22 strictly correlated electrons in a dome-shaped cloud with a dome-shaped core

In continuous three-dimensional space, 22 electrons have a density ρ that is the sum of a part ∝ (1 − r²/4) for r < 2, holding 2, and a part ∝ (1 − r²/100)² for r < 10, holding 20. Pairs at distance d repel with w = 1/d. V is the least mean repulsion of any plan, a joint distribution of the 22 positions with density ρ.

Bounds on V are rounded outwards (lower ones down, upper ones up), and percentages come from the printed numbers unless stated otherwise.

A first bound uses only ∫r²ρ = 2·(12/7) + 20·(100/3) = 14072/21. As Σ_{i<j} d² = 22Σ|r_i|² − |Σr_i|², the mean d² of the 231 pairs is at most (2/21)·(14072/21) ≈ 63.8, and since w is falling and convex in d², V is at least 231 times w at that d²: V ≥ 28.9.

Upper bounds. The mean number N(r) within r is 1, 2, … at r = 1.20, 1.63, 2.30, 2.94, 3.41, 3.80, 4.14, 4.45, 4.74, 5.01, 5.28, 5.54, 5.80, 6.06, 6.32, 6.59, 6.87, 7.17, 7.50, 7.89, 8.39. Cut ρ into 2200 thin shells of equal weight, deal them into 100 equally likely configurations, optimize each one's angles and rotate it at random. Placing electrons at N(r) = t, 1 + t, 2 + t, … for 0 < t < 1 gives V ≤ 35.564, the zigzag t, 2 − t, 2 + t, 4 − t, 4 + t, … gives 35.531, and annealing the deal gives 35.517 (13 s).

Lower bounds. Suppose w ≥ g = u(r) + u(r′) + Σ_{l≤L} K_l(r, r′) P_l(cos θ) at all radii and mutual angles θ, where each kernel K_l is positive semidefinite. Summed over all pairs and self-pairs, its term is a sum of squared multipole moments, which average at least those of ρ (zero for l > 0). So V ≥ 21∫ρu + ½∬ρρK₀ − ½Σ∫ρK_l(r, r). A semidefinite program finds g in 22 radial splines, and interval arithmetic checks it everywhere, lowering it slightly where needed. Gaps to the best plan are relative to its repulsion:
L | unknowns | V ≥ | gap | time | g at r = r′ = 5.3
0 | 253 | 25.506 | 28% | 5 s | 0.094
1 | 506 | 32.990 | 7.1% | 9 s | 0.133 + 0.060 cos θ
2 | 759 | 34.548 | 2.7% | 11 s | 0.146 + 0.079 cos θ + 0.028 P₂
3 | 1012 | 35.252 | 0.75% | 14 s | 0.155 + 0.096 cos θ + 0.048 P₂ + 0.019 P₃
4 | 1265 | 35.436 | 0.23% | 13 s | 0.159 + 0.105 cos θ + 0.060 P₂ + 0.028 P₃ + 0.009 P₄
6 | 1771 | 35.483 | 0.096% | 25 s | 0.161 + 0.110 cos θ + 0.068 P₂ + 0.036 P₃ + 0.015 P₄ + 0.004 P₅
8 | 2277 | 35.485 | 0.090% | 35 s | 0.161 + 0.110 cos θ + 0.067 P₂ + 0.036 P₃ + 0.015 P₄ + 0.004 P₅
Terms of g under 0.0005 in size are left out.

So 35.485 ≤ V ≤ 35.517. What follows is uncertified. In the best plan, multipole fluctuations account for 8% of the unrounded gap (l = 2), 5% (l = 3), 8% (l = 4), 2% (l = 5) and 2% (l = 7). The rest is any other l, w − g on the plan's pairs, and discretization.

The bound's derivative approximates the Kantorovich potential v = δV/δρ; a trap −v would balance the repulsion. The last three columns are averages over the best plan, for an electron at r and for the count within r:
r | N(r) | ρ | v − v(9.1) | r² × outward force | distance to nearest neighbour | count's variance
0.67 | 0.20 | 0.15 | 2.86 | 0.13 | 2.2 | 0.2
0.99 | 0.60 | 0.13 | 2.76 | 0.35 | 2.2 | 0.2
2.2 | 2.88 | 0.019 | 2.26 | 2.05 | 2.5 | 0.1
3.5 | 5.22 | 0.016 | 1.73 | 4.80 | 3.3 | 0.8
4.3 | 7.52 | 0.014 | 1.43 | 6.93 | 3.7 | 0.4
5 | 9.95 | 0.012 | 1.17 | 8.98 | 4.0 | 0.9
5.6 | 12.23 | 0.0098 | 0.961 | 10.65 | 4.3 | 1.1
6.2 | 14.55 | 0.0079 | 0.764 | 12.24 | 4.7 | 0.4
6.8 | 16.77 | 0.0060 | 0.579 | 13.70 | 4.9 | 1.2
7.5 | 19.00 | 0.0040 | 0.382 | 15.08 | 5.2 | 0.3
8.7 | 21.43 | 0.0012 | 0.0867 | 16.89 | 5.9 | 0.2
9.1 | 21.79 | 0.00062 | 0 | 17.34 | 6.3 | 0.2

How closely the rounded series for g follow w at r = r′ = 5.3 (rounded and not yet lowered, they can slightly exceed it):
θ | w | L = 1 | L = 2 | L = 4 | L = 8
15° | 0.723 | 0.191 | 0.247 | 0.343 | 0.369
30° | 0.365 | 0.185 | 0.232 | 0.297 | 0.309
45° | 0.247 | 0.175 | 0.209 | 0.240 | 0.242
60° | 0.189 | 0.163 | 0.182 | 0.189 | 0.188
75° | 0.155 | 0.149 | 0.155 | 0.154 | 0.154
90° | 0.133 | 0.133 | 0.132 | 0.132 | 0.133
105° | 0.119 | 0.117 | 0.114 | 0.119 | 0.119
120° | 0.109 | 0.103 | 0.103 | 0.109 | 0.109
150° | 0.098 | 0.081 | 0.095 | 0.097 | 0.097
180° | 0.094 | 0.073 | 0.095 | 0.095 | 0.093

Each program's dual is a relaxed pair distribution. In any plan 22 + 2⟨Σ_{i<j} P_l(cos θ)⟩ is a mean square, but these distributions need to keep it nonnegative only for l ≤ L:
l | L = 1 | L = 2 | L = 4 | L = 8 | plan
1 | 0.04 | 0.1 | 0.2 | 0.2 | 0.3
2 | −203 | 0.7 | 0.5 | 0.8 | 0.6
3 | 52 | −200 | 2.3 | 1.9 | 2.2
4 | 184 | 173 | 8 | 11 | 9
5 | −14 | 13 | −63 | 2.9 | 3
6 | −104 | 148 | 121 | 18 | 26